The second gap of the optical superlattice 6 cos 2x − 2.5 cos 4x − 5 cos 6x

An atom on the infinite line has H = −d²/dx² + V with V = 6 cos 2x − 2.5 cos 4x − 5 cos 6x, of period π, in recoil units. Bound the gap between bands 2 and 3.

Bounds are rounded outwards (lower ones down, upper ones up). Percentages, and bounds on the gap for this V, come from the printed numbers.

V is even, so by Floquet theory gap n lies between the levels aₙ and bₙ that grow out of cos nx and sin nx. Here they are a₂ and b₂, of period π. Subdividing the period proves V ≥ v = −7.81, against −13.5 from the amplitudes alone.

a₂ is the second level among 1, cos 2x, cos 4x, …, where
V × 1 = 6 cos 2x − 2.5 cos 4x − 5 cos 6x
V cos 2x = 3 − 1.25 cos 2x + 0.5 cos 4x − 1.25 cos 6x − 2.5 cos 8x
V cos 4x = −1.25 + 0.5 cos 2x + 3 cos 6x − 1.25 cos 8x − 2.5 cos 10x
V cos 6x = −2.5 − 1.25 cos 2x + 3 cos 4x + 3 cos 8x − 1.25 cos 10x − 2.5 cos 12x
Twice the mean of f(H − E)g, for f and g up to cos 6x, is the matrix

  [−2E, 6, −2.5, −5]
  [6, 2.75 − E, 0.5, −1.25]
  [−2.5, 0.5, 16 − E, 3]
  [−5, −1.25, 3, 36 − E]

At E = 5.519 its pivots in Gaussian elimination (exact in sign) are −11.0, 0.492, 9.55 and −0.0385. As two are negative, min–max gives a₂ < 5.519. On the omitted waves H − E ≥ q² + v − E, where q ≥ 8 is the wave number. So the Schur complement is at least the matrix minus Σ uuᵀ/(q² + v − E), with u each wave's column of couplings. For the lower bound take E = 5.453:

omitted | u | denominator
cos 8x | (0, −2.5, −1.25, 3) | 64 − 7.81 − 5.453 = 50.737
cos 10x | (0, 0, −2.5, −1.25) | 100 − 7.81 − 5.453 = 86.737
cos 12x | (0, 0, 0, −2.5) | 144 − 7.81 − 5.453 = 130.737

The entries that change are
(2, 2): −2.703 − 6.25/50.737 ≈ −2.826184
(2, 3): 0.5 − 3.125/50.737 ≈ 0.438408
(2, 4): −1.25 + 7.5/50.737 ≈ −1.102179
(3, 3): 10.547 − 1.5625/50.737 − 6.25/86.737 ≈ 10.444147
(3, 4): 3 + 3.75/50.737 − 3.125/86.737 ≈ 3.037882
(4, 4): 30.547 − 9/50.737 − 1.5625/86.737 − 6.25/130.737 ≈ 30.303795

The pivots become −10.9, 0.475, 9.17 and 0.0505. As only one is negative, a₂ ≥ 5.453.

b₂ is the lowest level among sin 2x, sin 4x, sin 6x, …, where
V sin 2x = 1.25 sin 2x + 5.5 sin 4x − 1.25 sin 6x − 2.5 sin 8x
V sin 4x = 5.5 sin 2x + 3 sin 6x − 1.25 sin 8x − 2.5 sin 10x
V sin 6x = −1.25 sin 2x + 3 sin 4x + 3 sin 8x − 1.25 sin 10x − 2.5 sin 12x
V sin 8x = −2.5 sin 2x − 1.25 sin 4x + 3 sin 6x + 3 sin 10x − 1.25 sin 12x − 2.5 sin 14x
Up to sin 8x the matrix is

  [5.25 − E, 5.5, −1.25, −2.5]
  [5.5, 16 − E, 3, −1.25]
  [−1.25, 3, 36 − E, 3]
  [−2.5, −1.25, 3, 64 − E]

At E = 2.731 its pivots are 2.52, 1.26, 6.60 and −0.974. As one is negative, b₂ < 2.731. For the lower bound take E = 2.719:

omitted | u | denominator
sin 10x | (0, −2.5, −1.25, 3) | 100 − 7.81 − 2.719 = 89.471
sin 12x | (0, 0, −2.5, −1.25) | 144 − 7.81 − 2.719 = 133.471
sin 14x | (0, 0, 0, −2.5) | 196 − 7.81 − 2.719 = 185.471

The entries that change are
(2, 2): 13.281 − 6.25/89.471 ≈ 13.211145
(2, 3): 3 − 3.125/89.471 ≈ 2.965072
(2, 4): −1.25 + 7.5/89.471 ≈ −1.166174
(3, 3): 33.281 − 1.5625/89.471 − 6.25/133.471 ≈ 33.216710
(3, 4): 3 + 3.75/89.471 − 3.125/133.471 ≈ 3.018500
(4, 4): 61.281 − 9/89.471 − 1.5625/133.471 − 6.25/185.471 ≈ 61.135004

The pivots become 2.53, 1.26, 6.97 and 0.445. As none is negative, b₂ ≥ 2.719.

So 2.722 ≤ a₂ − b₂ ≤ 2.8. With other numbers of waves in each sector:

waves | b₂ | a₂ | uncertainty/gap | time
2 | [2.65, 2.94] | [5.23, 5.84] | 33% | 4 ms
3 | [2.715, 2.772] | [5.33, 5.80] | 19% | 2 ms
4 | [2.719, 2.731] | [5.453, 5.519] | 2.8% | 2 ms
5 | [2.72008, 2.72051] | [5.46220, 5.46293] | 0.042% | 3 ms
6 | [2.720113, 2.720130] | [5.46222, 5.46281] | 0.022% | 5 ms
7 | [2.7201143, 2.7201168] | [5.462260, 5.462291] | 0.0012% | 2 ms
8 | [2.72011440, 2.72011448] | [5.46226213, 5.46226230] | 9.1×10⁻⁶% | 2 ms

The gap therefore lies in [2.74214765, 2.74214790]. Against a₂ ≈ 5.46226, the upper bound from four waves, 5.51865, is 0.05639 too high and the lower one, 5.45343, is 0.00883 too low. Using the smallest denominator throughout would leave it 0.00981 too low. Aronszajn's projection of V − v on the same waves leaves it 0.00465 too low.

Perturbatively, a₂ − b₂ is about twice the amplitude for scattering from wave number −2 to 2. Keeping only forward steps:
−2 → 0 → 2: 3×3/4 ≈ 2.25
−2 → 2: −1.25
Twice their sum is about 2.00, which is 0.729 times the true value.

Changing one amplitude:

amplitude of cos 6x | a₂ − b₂
5 | [−0.140, −0.139]
0 | [1.26, 1.27]
−2.5 | [2.03, 2.04]
−5 | [2.74, 2.75]
−10 | [3.80, 3.81]
−15 | [4.44, 4.45]

The change of sign proves that gap 2 closes for some amplitude between 0 and 5.